Casimir bounds for spins 3/2 and 2 on a pair of butterflies sharing a wing tip

Sites 1, 2, 4, 5, 6 have spin s = 2; sites 3, 7 have spin s = 3/2. H = Σ J Sᵢ·Sⱼ over 10 bonds:
J = 2 on 1–3, 2–3, 5–7, 6–7
J = 1 on 1–4, 2–4, 4–5, 4–6
J = −1 on 1–2, 5–6
Bound E₀, the lowest of its 50,000 energies, by splitting H into solvable pieces.

Bounds are rounded outwards (lower ones down, upper ones up). Gaps, the slack and its shares come from the printed numbers.

If H is a sum of pieces, E₀ is at least the sum of their lowest eigenvalues. S(A) sums the spins on the sites A, so S(A)² = Σ s(s+1) + 2Σ Sᵢ·Sⱼ. Two such spins of sizes a and b, coupled to c (written a ⊗ b → c), have S(A)·S(B) = [c(c+1) − a(a+1) − b(b+1)]/2. Images are under the 8 symmetries generated by (5 6), (1 2) and (1 5)(2 6)(3 7).

Minimizing each bond, E₀ ≥ −2×2×2 − 4×2×(3/2)×(2 + 1) − 4×2×(2 + 1) = −68. That would need S₄·S(1,2,5,6) = −4×6 = −24, below its minimum −18.

A star is a site with some of its neighbours. A linear program shares the couplings among stars:
  S₄·S(1,2,5,6) ≥ −2×(8 + 1) = −18
  2 S₃·S(1,2) ≥ −2×(3/2)×(4 + 1) = −15; likewise S₇·S(5,6)
  −S₁·S₂ ≥ −2×2 = −4; likewise S₅·S₆
So E₀ ≥ −18 − 2×15 − 2×4 = −56. Triangles such as S(1,2,3)² gain nothing. Bicliques such as S(1,2)·S(3,4) gain nothing.

Any state's mean energy bounds E₀ from above. A collinear state with 3, 4, 7 down satisfies every bond and gives −4×6 − 6×4 = −48. In a coupled state Sᵢ acts as gᵢS(A) (projection theorem), with g = 1 at first. Joining A to B adds the energy K times the product S(A)·S(B), where K = Σ J gᵢgⱼ over the bonds between them:
  Align S(1,2) to 4: g = 1/2, inner bonds −1×4 = −4.
  Align S(5,6) to 4: g = 1/2, inner bonds −1×4 = −4.
  S(1,2) with S₃, 4 ⊗ 3/2 → 5/2: product (8.75 − 20 − 3.75)/2 = −7.5, K = 2×2×(1/2) = 2, energy −15; g scales by (20 − 7.5)/8.75 = 10/7 and −3/7.
  S(5,6) with S₇, 4 ⊗ 3/2 → 5/2: product (8.75 − 20 − 3.75)/2 = −7.5, K = 2×2×(1/2) = 2, energy −15; g scales by (20 − 7.5)/8.75 = 10/7 and −3/7.
  S(1,2,3) with S(5,6,7), 5/2 ⊗ 5/2 → 5: product (30 − 8.75 − 8.75)/2 = 6.25, K = 0, energy 0; g scales by 1/2 and 1/2.
  S(1,2,3,5,6,7) with S₄, 5 ⊗ 2 → 3: product (12 − 30 − 6)/2 = −12, K = 4×1×(5/14) = 10/7, energy −120/7.
So E₀ ≤ −2×4 − 2×15 − 120/7 = −386/7, with S = 3.

method | certified E₀ | relative gap to −55.364
10 bonds | ≥ −68.000 | 23%
+ 29 stars | ≥ −56.000 | 1.1%
+ 4 triangles | ≥ −56.000 | 1.1%
+ 2 bicliques | ≥ −56.000 | 1.1%
+ mixtures of S(A)², S(B)², S(A)·S(B) (<0.1 s) | ≥ −56.000 | 1.1%
SDP, ⟨O†O⟩ ≥ 0 for O linear in the spins (7 moments, <0.1 s) | ≥ −73.948 | 34%
SDP, O quadratic (61 moments, <0.1 s) | ≥ −55.379 | 0.027%
collinear | ≤ −48.000 | 13%
coupled | ≤ −55.142 | 0.40%
diagonalization (blocks ≤ 910, 1 s) | −55.365 to −55.364 | 0

Uncertified ⟨Sᵢ·Sⱼ⟩, averaged over images, in the ground state (coupled state in brackets): 4.00 (4.00) on 1–2, −3.73 (−3.75) on 1–3, −4.38 (−4.29) on 1–4. The last split's slack, −55.364 + 56 = 0.636, divides among its pieces by how far their means in that state (from unrounded correlations) exceed their minima:
piece | mean | minimum | share with images
S₄·S(1,2,5,6) | −17.522 | −18 | 75%
2 S₃·S(1,2) | −14.922 | −15 | 25%
−S₁·S₂ | −4 | −4 | 0%

Diagonalization finds S = 3 for the ground state. It puts other total spins, led by 2, above −52.720, so at least 2.644 higher.